Lowest level of a decomino with free and attractive walls

· A · · ·
B C D E ·
F G H I J

In the union of these 10 unit squares, a particle has the energy ∫|∇ψ|² + ∮αψ², so that ∂ψ/∂n + αψ = 0 on the boundary. Here α = −1 along the bottom of FGHIJ and the top of DE; and α = 0 (free, or Neumann) on every other wall. Bound the lowest eigenvalue λ, in the continuum. Which shared edges matter most to the lower bound?

Bounds are rounded outwards (lower ones down, upper ones up). Gaps and losses come from the printed bounds.

A constant ψ gives λ ≤ (−1×7)/10 = −7/10. Along a straight run of squares, the energy per unit probability is at least the lowest level of an interval with the same length and end coefficients.

direction | runs | length | α at the ends | level ≥
along x | A | 1 | 0, 0 | 0
along x | BCDE | 4 | 0, 0 | 0
along x | FGHIJ | 5 | 0, 0 | 0
along y | ACG | 3 | −1, 0 | −1.010
along y | BF | 2 | −1, 0 | −1.067
along y | DH, EI | 2 | −1, −1 | −1.440
along y | J | 1 | −1, 0 | −1.440

No square's two runs are cheaper than D's, so slicing gives λ ≥ −1.44.

From above, try a piecewise bilinear ψ with these corner values:

 ·  2  2  ·  ·  ·
 3  3  5 13 15  ·
 4  5  6  8 10 11
11 12 14 17 19 20

Summed over A to J, ∫|∇ψ|² = (34 + 16 + 28 + 210 + 174 + 300 + 352 + 472 + 510 + 492)/6 = 1294/3 and ∫ψ² = (340 + 514 + 826 + 2400 + 4848 + 2454 + 3256 + 4792 + 6816 + 8346)/36 = 8648/9. The integral of ψ² is 1530 where α = −1. So λ ≤ −1236/1081 ≤ −1.143.

Hersch's method gives each shared edge its own number p, and adds p∫ψ² over that edge to the energy on one side and −p∫ψ² on the other, which changes nothing in total. Each square then separates into intervals with these Robin coefficients at their ends (α at walls), and λ is at least the lowest square's level. The table gives each interval's two coefficients and its ground state, with rounded constants and coordinates measured within the square, and adds up the exact levels, each rounded down.

square | x ends: ground state | y ends: ground state | level ≥
A | (0, 0): 1 | (−0.927, 0): cosh(1.14(1−y)) | −1.297
B | (0, −0.156): cosh(0.406x) | (−0.838, 0): cosh(1.06(1−y)) | −0.165 − 1.133 = −1.298
C | (0.156, −0.975): cosh(1.14x + 0.14) | (−0.48, 0.927): sin(0.0421(1−y) + 0.045) | −1.299 + 0.001 = −1.298
D | (0.975, −0.283): sin(0.580x + 0.54) | (−0.285, −1): cosh(1.28y − 0.23) | 0.336 − 1.634 = −1.298
E | (0.283, 0): cos(0.508(1−x)) | (−0.178, −1): cosh(1.25y − 0.14) | 0.258 − 1.556 = −1.298
F | (0, −0.226): cosh(0.494x) | (−1, 0.838): cosh(1.03(1−y) + 1.1) | −0.245 − 1.054 = −1.299
G | (0.226, −0.269): cosh(0.324x + 0.86) | (−1, 0.48): cosh(1.09(1−y) + 0.47) | −0.106 − 1.192 = −1.298
H | (0.269, −0.224): sinh(0.123x + 0.49) | (−1, 0.285): cosh(1.13(1−y) + 0.26) | −0.016 − 1.283 = −1.299
I | (0.224, −0.149): cos(0.202x − 0.84) | (−1, 0.178): cosh(1.16(1−y) + 0.16) | 0.040 − 1.338 = −1.298
J | (0.149, 0): cos(0.377(1−x)) | (−1, 0): cosh(1.20(1−y)) | 0.141 − 1.440 = −1.299

Hence λ ≥ −1.299, set by F, H and J. Subdividing tightens this. Each row below uses the optimal p on its grid for the lower bound, and Rayleigh–Ritz with piecewise biquadratic functions for the upper one. Graded parts grow as 1:3:5:… from both ends.

parts per side | numbers p | functions | lower | upper | gap/(−upper) | time
1 | 12 | 57 | −1.298 | −1.282 | 1.2% | 10 ms
2 equal | 64 | 193 | −1.2906 | −1.2852 | 0.42% | 20 ms
4 graded | 288 | 705 | −1.2877 | −1.2860 | 0.13% | 40 ms
8 graded | 1216 | 2689 | −1.28663 | −1.28621 | 0.033% | 0.1 s
16 graded | 4992 | 10497 | −1.28635 | −1.28624 | 0.0086% | 0.5 s

The undivided squares give −1.298 with optimal p. Here one edge at a time is held at p = 0, a plain Neumann cut, and the others are re-optimized.

edge | size of its best p | λ ≥ | loss
I–J | 0.15 | −1.440 | 0.142
C–D | 0.98 | −1.367 | 0.069
D–E | 0.28 | −1.330 | 0.032
H–I | 0.22 | −1.327 | 0.029
B–F | 0.84 | −1.322 | 0.024
G–H | 0.27 | −1.321 | 0.023
A–C | 0.93 | −1.312 | 0.014
F–G | 0.23 | −1.310 | 0.012
C–G | 0.48 | −1.308 | 0.010
E–I | 0.18 | −1.306 | 0.008
D–H | 0.28 | −1.305 | 0.007
B–C | 0.16 | −1.298 | <0.001

The largest p, 0.98 at C–D, isn't the most needed: its two squares hold 9.8% of the best trial state, and those of I–J hold 48%.